Is there a gap in a qubit chain with the move 0001 ↔ 0100?

Each site of an infinite chain has the states |0⟩, |1⟩, and H = Σhᵢ, where hᵢ acts on 4 consecutive sites as P₁ + 2P₂, with orthogonal projectors on
P₁: 2|0001⟩ − 3|0100⟩
P₂: the span of |0011⟩, |0111⟩, |1011⟩
Bound Δ, the infimum of the positive spectrum over all finite defects and domain walls between zero-energy states.

All bounds are rounded outwards (lower ones down, upper ones up). The percentage width comes from the printed bounds, as does the factor after “at least”, which is rounded down.

The moves conserve the count N(1). Up to period 3, the repeating patterns on which no term acts are 0, 1 and 01.

Upper bounds. H maps a finite defect in such patterns only to other shapes and positions of it, and any positive level among these is at least Δ (z is the Bloch phase per step, tried at ±1). A search of hundreds of defects for low levels gave these examples:
- …111 000 111… and …111 0100 111… form a closed class, which stays in place. On it 13H = [[56,−6], [−6,61]]. Here the lowest level is 4.
- …111 010 0101… and …111 0001 1010… form a closed class, which stays in place. On it 13H = [[9,−6], [−6,30]]. Here the lowest level is (39 − 3√65)/26 ≤ 0.5698.
- …000 1 000… only hops, in steps of 2. On it 13H = 13 − 6z − 6z⁻¹. At z = 1 this is 1/13.

On 5 sites, h₁+h₂ splits the strings on which it acts into connected classes:
00001 00100 (and 2 more with this spectrum): [[4,−6], [−6,9]]/13, eigenvalues 0, 1
00011 01001: [[30,−6], [−6,9]]/13, characteristic polynomial 13x² − 39x + 18, eigenvalues (39 − 3√65)/26, (39 + 3√65)/26
00110 (and 6 more with this spectrum): 2
00111 (and 1 more with this spectrum): 4

On 7 sites, h₁+h₂+h₃+h₄ has these classes:
0000001 0000100 0010000 (and 5 more with this spectrum): [[4,−6,0], [−6,13,−6], [0,−6,9]]/13, eigenvalues 0, 7/13, 19/13
0000011 0001001 0001100 0100001 0100100: [[30,−6,0,0,0], [−6,13,0,−6,0], [0,0,30,0,−6], [0,−6,0,13,−6], [0,0,−6,−6,18]]/13, eigenvalues 0.363, 1.02, 1.62, 2.46, …
0000110 0010010 (and 4 more with this spectrum): [[30,−6], [−6,9]]/13, characteristic polynomial 13x² − 39x + 18, eigenvalues (39 − 3√65)/26, (39 + 3√65)/26
0000111 0010011 (and 2 more with this spectrum): [[56,−6], [−6,35]]/13, characteristic polynomial 13x² − 91x + 148, eigenvalues (91 − 3√65)/26, (91 + 3√65)/26
0001011 0100011 0101001: [[30,−6,0], [−6,39,−6], [0,−6,9]]/13, characteristic polynomial 169x³ − 1014x² + 1719x − 702, eigenvalues 0.599, 2.10, 3.30
0001111 0100111: [[56,−6], [−6,61]]/13, eigenvalues 4, 5
0010110 (and 29 more with this spectrum): 2
0010111 (and 21 more with this spectrum): 4
0110001 0110100 (and 4 more with this spectrum): [[4,−6], [−6,9]]/13, eigenvalues 0, 1

A short certificate, checked exactly, is M = 0.4{h₁,h₂} + 0.5{h₂,h₃} + 0.1{h₃,h₄} + 0.58{h₁,h₃} + 0.42{h₂,h₄} + {h₁,h₄} + ΣᵢΣ_P aᵢ(P) g(P) Pᵢ ≥ 0, where h = Σg(P) P:
projector | g | a₁, a₂, a₃, a₄ | g − Σa
P₁ | 1 | 0.27, 0.2, 0.27, 0.19 | 0.07
P₂ | 2 | 0.2, 0.7, 0.8, 0.23 | 0.07
The anticommutators have total weight 1 at each distance up to 3, as in H², and farther terms commute and have products ≥ 0. So the translates of M add up to at most H² − 0.07H, and Δ ≥ 0.07.

Lower bounds. Let εₘ be the least nonzero level of m consecutive terms with open ends. Terms more than 3 apart commute, so their products are ≥ 0, and ‖h‖ ≤ 2. Squaring the block and adding its translates, as Knabe did, then gives Δ ≥ (mεₘ − 3² × 2)/(m − 3), which no length below makes positive. More flexibly, a semidefinite program makes Σᵢⱼhᵢhⱼ/(m − |i − j|) − γΣhᵢ/m + Y⊗1 − 1⊗Y ≥ 0 on the block, where Y acts on the excited states of m − 1 terms, within each class of strings that they connect. Over all translates Y cancels and only distant products are missing, so H² ≥ γH and Δ ≥ γ.
m | largest matrix | εₘ ≥ | in the class of | unknowns in Y | γ | seconds
4 | 5 | 0.3628 | 0000011 | 45 | 0.0769230 | 0.3
5 | 6 | 0.3472 | 00000001 | – | not run | 0.05
6 | 9 | 0.2616 | 000000011 | – | not run | 0.1
7 | 14 | 0.2532 | 0000000001 | – | not run | 0.2
8 | 19 | 0.2056 | 00000000011 | – | not run | 0.3
9 | 28 | 0.2005 | 000000000001 | – | not run | 0.6

What mattered at m = 4. Each version of that inequality is limited by a worst block state (uncertified), whose products at distance 0, 1, … add up to about the best γ, in units of its energy. With Y = 0 it has 31, 3, 50, 16% of its energy on successive terms, whereas Y forces equal shares.
version | % of its energy in the leading parts of h | products by distance | γ
Y = 0 | P₁: 85, P₂: 15 | 1.154, −0.665, −0.513, −0.135 | none
full | P₁: 100 | 1.0000, ≈0, −0.9231, ≈0 | 0.0769230

So 0.0769230 ≤ Δ ≤ 1/13, a width of under 0.001% of the upper bound. The level ε₉ exceeds Δ by a factor of at least 2.6.